Quantum bond vibrations in a C₁₆H₁₂ skeleton with one four-membered ring, one six-membered ring and one seven-membered ring

In a Su–Schrieffer–Heeger model without Coulomb terms, 16 π electrons in all, each of spin ½, move on 16 carbon atoms, bonded along 1–2–3–4–5–6–7–8–9–10–11–12–13–14–11, 2–16–6, 7–15–12. The one-electron matrix h has −t on each of the 18 bonds, and each t is the coordinate of its own untruncated oscillator, with the potential (t − 1)²/κ and the quantum ω. In units of an unstrained bond's hopping, κ = 0.6 and ω = 0.05. Enclose the ground energy E, counted from the free oscillators' zero-point energy.

Bounds are rounded outwards (lower ones down, upper ones up), and both terms of a bond's energy are rounded so as to lower it. The tables' gaps come from the printed numbers.

At t = 1, det(x + h) = x²(x¹⁴ − 18x¹² + 126x¹⁰ − 437x⁸ − 2x⁷ + 797x⁶ + 14x⁵ − 750x⁴ − 26x³ + 326x² + 14x − 47). The occupied Hückel levels are −2.405, −2.184, −1.733, −1.409, −1.195, −0.914, −0.468, 0, which before rounding give −20.614. A Lewis structure that doubles 2–16, 4–5, 6–7, 8–9, 10–11, 12–15, 13–14, at t = 1.6, gives E ≤ −7·2.6 = −18.2.

At any geometry the electrons' energy is at least −tr|X|, with X = h − μ, and tr|X| ≤ tr(A + XA⁻¹X)/2 for every matrix A > 0. That is quadratic in the t's, so H lies above a set of softened harmonic oscillators. For μ = 0 and a diagonal A, each atom adds −A/2. A bond gains −ct², with c the mean of 1/A on its two atoms, and its ground energy is −c/(1 − κc) + (ω/2)(√(1 − κc) − 1).
A = 2.1, as in McClelland's bound, gives E ≥ −16·1.05 − 18(0.6667 + 0.0039) = −28.8708. Better, take A = 1.5 on the one atom with one bond, 2 on the ten atoms with two bonds and 2.4 on the five atoms with three bonds:
one bond of type 1–3: c = 13/24, 1 − κc = 27/40, energy −0.8025 − 0.0045
five bonds of type 2–2: c = 1/2, 1 − κc = 7/10, energy −0.7143 − 0.0041
ten bonds of type 2–3: c = 11/24, 1 − κc = 29/40, energy −0.6322 − 0.0038
two bonds of type 3–3: c = 5/12, 1 − κc = 3/4, energy −0.5556 − 0.0034
So E ≥ −(1·1.5 + 10·2 + 5·2.4)/2 − 1·0.807 − 5·0.7184 − 10·0.636 − 2·0.559 = −28.627.

From above, relaxing the bonds to t = 1 + κp, with p the bond order, moves the levels to −3.18, −2.91, −2.31, −1.92, −1.65, −1.29, −0.87, 0, at an elastic cost of 3.842. From the unrounded levels, that determinant gives E ≤ −24.414, and mixing in states with one phonon and one electron–hole pair gives E ≤ −24.444 (30 ms). The unrounded levels' HOMO–LUMO gap goes from 0 to 0.159. The tables give upper minus lower bound relative to the upper bound's gain over Hückel, here 3.830. The choice A = |X|, with μ at the Fermi level, makes the inequality exact at one geometry. At the relaxed one its diagonal is 0.97, 2.24, 1.66, 1.90, 1.68, 2.15, 1.98, 1.75, 1.73, 1.78, 1.89, 1.90, 1.63, 1.64, 1.75, 1.61. The first two rows are worked above, and the last bound is a separate certificate with a full matrix A.
A | E ≥ | gap
a number | −28.8708 | 116%
by number of bonds | −28.627 | 109%
|X| with every t ≈ 1.34 | no bound: A is singular | undefined
|X| at the relaxed geometry | no bound: the oscillators are unstable | undefined
optimized (0.2 s) | −24.775 | 8.6%

The optimized A leaves frequencies of 0.08 to 0.87 times ω. Against the determinant it loses 0.361, 54% of that in the potential's minimum and 46% in zero-point energy, while the phonon admixture gains 0.030. Uncertified:
bonds | relaxed t | mean t in the lower bound
1–2, 6–16 | 1.40 | 1.39
2–3 | 1.30 | 1.30
2–16 | 1.31 | 1.31
3–4, 10–11 | 1.42 | 1.42
4–5 | 1.38 | 1.39
5–6 | 1.35 | 1.35
6–7 | 1.22 | 1.23
7–8 | 1.36 | 1.35
7–15 | 1.33 | 1.33
8–9 | 1.41 | 1.41
9–10 | 1.35 | 1.34
11–12 | 1.31 | 1.19
11–14, 12–13 | 1.12 | 1.23
12–15 | 1.43 | 1.43
13–14 | 1.55 | 1.45

one change | range of relaxed t | E ≥, relaxed A | E ≥, optimized A | E ≤ | gap
ω = 0.03 | as above | unstable | −24.708 | −24.432 | 7.2%
ω = 0.3 | as above | unstable | −25.495 | −24.570 | 23%
ω = 0.5 | as above | unstable | −25.979 | −24.651 | 33%
ω = 1 | as above | unstable | −27.044 | −24.810 | 53%
κ = 0.1 | 1.03 to 1.09 | unstable | −21.351 | −21.247 | 16%
κ = 0.2 | 1.05 to 1.17 | unstable | −22.037 | −21.883 | 12%
κ = 0.3 | 1.07 to 1.26 | unstable | −22.718 | −22.521 | 10%
κ = 1.2 | 1.19 to 2.14 | unstable | −28.977 | −28.332 | 8.4%
κ = 1.5 | 1.21 to 2.43 | unstable | −31.115 | −30.291 | 8.5%